A particle in a convex heptagon

The vertices are A(7, 0), B(9, 5), C(6, 7), D(3, 7), E(1, 5), F(0, 3) and G(0, 1). Bound the lowest eigenvalue λ of the continuum −∇² with hard walls.

Bounds are rounded outwards (lower ones down, upper ones up), and mean energies are rounded up. Gaps and errors come from the printed bounds.

Each side has a linear function d that vanishes on it, and a point's distance from it is d/|∇d|.

side | function | length | value at (5, 4) | length/distance
AB | d₁ = 2y + 35 − 5x | √29 | 18 | 29/18
BC | d₂ = 33 − 2x − 3y | √13 | 11 | 13/11
CD | d₃ = 7 − y | 3 | 3 | 1
DE | d₄ = x + 4 − y | 2√2 | 5 | 4/5
EF | d₅ = 2x + 3 − y | √5 | 9 | 5/9
FG | d₆ = x | 2 | 5 | 2/5
GA | d₇ = x + 7y − 7 | 5√2 | 26 | 25/13

The area is S = 46.5, the perimeter P = 26.1263, and the last column adds up to Q = 7.4716. As d₁ + 37d₃ + 5d₇ = 259, the inradius is R ≤ 259/(√29 + 37 + 25√2) ≤ 3.332. With j = 2.4048255… the first zero of J₀, the classical inequalities for convex regions give:

name | inequality | bound
Hersch | λ ≥ (π/2R)² | 0.2222
Makai | λ ≥ (πP/4S)² | 0.1947
Faber–Krahn | λ ≥ πj²/S | 0.3907
Pólya–Szegő | λ ≤ j²Q/2S | 0.4647
Pólya | λ ≤ (πP/2S)² | 0.7790

Next, |∇ψ|² = (1/10)(∂xψ + 3∂yψ)² + (1/10)(3∂xψ − ∂yψ)². The longest chords in these directions are (24/11)×(1, 3) (between C and (42/11, 5/11)) and (41/17)×(3, −1) (between F and (123/17, 10/17)). On a chord t×v, the squared derivative along v costs at least π²/t², so λ ≥ π²(121/5760 + 289/16810) ≥ 0.3770.

Barta's bound is the infimum of −∇²φ/φ for a positive φ. With φ = d₁^0.8 d₂^0.8 d₃^0.2 d₄^0.6 d₅^0.1 d₆^0.7 d₇^0.8 that ratio is

4.64/d₁² + 2.08/d₂² + 0.16/d₃² + 0.48/d₄² + 0.45/d₅² + 0.21/d₆² + 8/d₇² − 5.12/(d₁d₂) + 0.64/(d₁d₃) + 6.72/(d₁d₄) + 1.92/(d₁d₅) + 5.6/(d₁d₆) − 11.52/(d₁d₇) − 0.96/(d₂d₃) − 0.96/(d₂d₄) + 0.16/(d₂d₅) + 2.24/(d₂d₆) + 29.44/(d₂d₇) − 0.24/(d₃d₄) − 0.04/(d₃d₅) + 2.24/(d₃d₇) − 0.36/(d₄d₅) − 0.84/(d₄d₆) + 5.76/(d₄d₇) − 0.28/(d₅d₆) + 0.8/(d₅d₇) − 1.12/(d₆d₇).

Exact Bernstein coefficients on 15 triangles show it to be at least 0.296. At (4.1, 4.2), where d = (22.9, 12.2, 2.8, 3.9, 7, 4.1, 26.5), it is 0.2973. This bound is below Faber–Krahn's.

Crouzeix–Raviart elements prove λ₂ ≥ 0.931, so Temple's bound is mean − variance/(0.931 − mean). The trial states are d₁d₂d₃d₄d₅d₆d₇ times a polynomial. The mean energy and variance below belong to the polynomial that is best for Temple, and Rayleigh's upper bound has its own.

degree | terms | mean | variance | Temple | Rayleigh | gap/Rayleigh | time
0 | 1 | 0.6373 | 0.228 | no bound | 0.6373 | – | 8 ms
1 | 3 | 0.5225 | 0.08834 | 0.3062 | 0.5032 | 39% | 9 ms
2 | 6 | 0.50762 | 0.0722 | 0.3370 | 0.4607 | 27% | 10 ms
4 | 15 | 0.51241 | 0.06812 | 0.3496 | 0.4328 | 19% | 20 ms
6 | 28 | 0.5086 | 0.062642 | 0.3602 | 0.4239 | 15% | 20 ms
8 | 45 | 0.5024 | 0.05731 | 0.3686 | 0.4208 | 12% | 40 ms

Lehmann–Goerisch with 916 quintic finite-element functions gives 0.4187389 ≤ λ ≤ 0.4187394. Measured from the latter, Temple's error at degree 8 is about 24 times Rayleigh's. At E, with 161.6°, ψ grows as r^1.11, but these polynomials as r².